Completing the square for H₉⁸⁺ as a centred square antiprism

Nucleus 1 (charge 1) is at (0,0,0); nuclei 2–5 (charge 1) are at height z = 1.2, 1.4 from the z axis, at azimuths 0°, 90°, 180° and 270°; nuclei 6–9 (charge 1) are at height z = −1.2, 1.4 from the z axis, at azimuths 45°, 135°, 225° and 315°. They are held fixed. An electron in ℝ³, at distances r₁, …, r₉ from them, has H = −½Δ − 1/r₁ − … − 1/r₉ in atomic units. We bound its ground energy E from below by an inequality that holds point by point.

Bounds are rounded outwards (lower ones down, upper ones up). Gaps, and the percentages of them closed, come from the printed numbers.

For any real vector field F, ‖∇ψ + Fψ‖² ≥ 0 shows that E is at least the infimum of W = V + ½div F − ½|F|², V being H's potential. With unit vectors uᵢ pointing away from the nuclei, div uᵢ = 2/rᵢ. So F = u₁ + u₂ + u₃ + u₄ + u₅ + u₆ + u₇ + u₈ + u₉ cancels V exactly, but reaches |F| = 9 far away and proves only E ≥ −40.5.

The point group D₄d makes the sites within {2–9} equivalent. The distances are
site | to 1 | to 2–9
1 | – | 1.84 (×8)
2 | 1.84 | 1.98 (×2), 2.63 (×2), 2.8, 3.53 (×2)

Keep those cusps but let F = Σ fᵢuᵢ weaken with tᵢ = rᵢ/(rᵢ + 2). Then V + ½div F = Σ [(fᵢ − Zᵢ)/rᵢ + ½uᵢ·∇fᵢ], Zᵢ being the charges. Tuning the coefficients, and then searching among round ones nearby, gives
f₁ = 1 − 0.5t₁ + 0.8t₁² + 0.5t₁(t₂+t₃+t₄+t₅+t₆+t₇+t₈+t₉),
f₂ = 1 − 2.3t₂ − 1.7t₂² − 0.4t₂t₁ + 0.6t₂(t₃+t₅) − 0.1t₂t₄ − 0.3t₂(t₆+t₉) + 1.3t₂(t₇+t₈),
and the others by symmetry. Far away every t is 1, so Σ fᵢ = 5.3 + 8×(−0.3) = 2.9 and W = −4.205. At some nearer points, in floating point, with W from the two rounded columns before it:
point | all tᵢ | all fᵢ | V + ½div F | ½F² | W
midway 1–2 | 0.32 0.32 0.46 0.52 0.46 0.51 0.57 0.57 0.51 | 1.54 0.59 0.24 0.05 0.24 0.15 −0.19 −0.19 0.15 | −4.371 | 0.326 | −4.697
midway 2–3 | 0.44 0.33 0.33 0.53 0.53 0.55 0.60 0.63 0.60 | 1.83 0.56 0.56 0.07 0.07 0.13 −0.18 −0.47 −0.18 | −3.920 | 0.743 | −4.663
midway 2–6 | 0.39 0.40 0.49 0.59 0.56 0.40 0.56 0.59 0.49 | 1.73 0.47 0.20 −0.22 −0.09 0.47 −0.09 −0.22 0.20 | −3.905 | 0.923 | −4.828
midway 2–4 | 0.38 0.41 0.41 0.41 0.41 0.58 0.58 0.58 0.58 | 1.67 0.37 0.37 0.37 0.37 −0.15 −0.15 −0.15 −0.15 | −4.250 | 0.669 | −4.919
midway 2–7 | 0.21 0.47 0.43 0.51 0.53 0.43 0.47 0.53 0.51 | 1.34 0.23 0.35 0.09 0.002 0.35 0.23 0.002 0.09 | −4.334 | 0.588 | −4.922
At a nucleus W stays finite, but can depend on the direction of approach: −4.57 at 1 and −4.47 ± 0.43 at 2. The lowest value that a search finds is −4.933, at the distances 0.68, 2.4, 2.0, 1.5, 2.0, 2.3, 1.5, 1.5, 2.3 from the nuclei. Points prove nothing between them, so interval arithmetic covers space, up to symmetry, with about 20000 boxes, and proves W ≥ −4.94 in all of them and beyond. Hence E ≥ −4.94.

W is concave in the coefficients, so tuning them is a convex problem. The proved floors below come from unrounded coefficients, tuned with a penalty on their size and a margin far away to spare boxes; the last column is the optimum without those, on sample points and uncertified. If ten million boxes give no proof, the penalty is raised, and the table counts only the last try. Gaps are measured from the top of −4.7540 ≤ E ≤ −4.7523, which 18 Sturmian shells give in 2.2 s.
terms in fᵢ | coefficients | E ≥ | gap/(−E) | boxes | time | optimum
tᵢ | 2 | −6.3 | 33% | 2000 | 0.2 s | −6.22
up to tᵢ² | 4 | −5.69 | 20% | 200000 | 0.6 s | −5.66
up to tᵢ⁴ | 8 | −5.03 | 5.8% | 20000 | 0.4 s | −5.00
up to tᵢ², tᵢtⱼ | 10 | −4.87 | 2.5% | 1000000 | 11 s | −4.81
up to tᵢ³, tᵢtⱼ | 12 | −4.825 | 1.5% | 5000000 | 46 s | −4.796
up to tᵢ⁴, tᵢtⱼ, tᵢ²tⱼ, tᵢtⱼ² | 26 | −4.774 | 0.46% | 2000000 | 16 s | −4.759

From the optimum −5.66, two more powers of tᵢ close 73% of the gap, and the products tᵢtⱼ instead close 94%. Leaving out one product and its symmetric partners lowers the optimum −4.81 to −4.88 for t₁t₂ (1.84 apart) and −4.84 for t₂t₄ (2.8 apart), but widens the fourth row's optimal gap by under a fifth for t₂t₃ (1.98 apart), t₂t₆ (2.63 apart) or t₂t₇ (3.53 apart).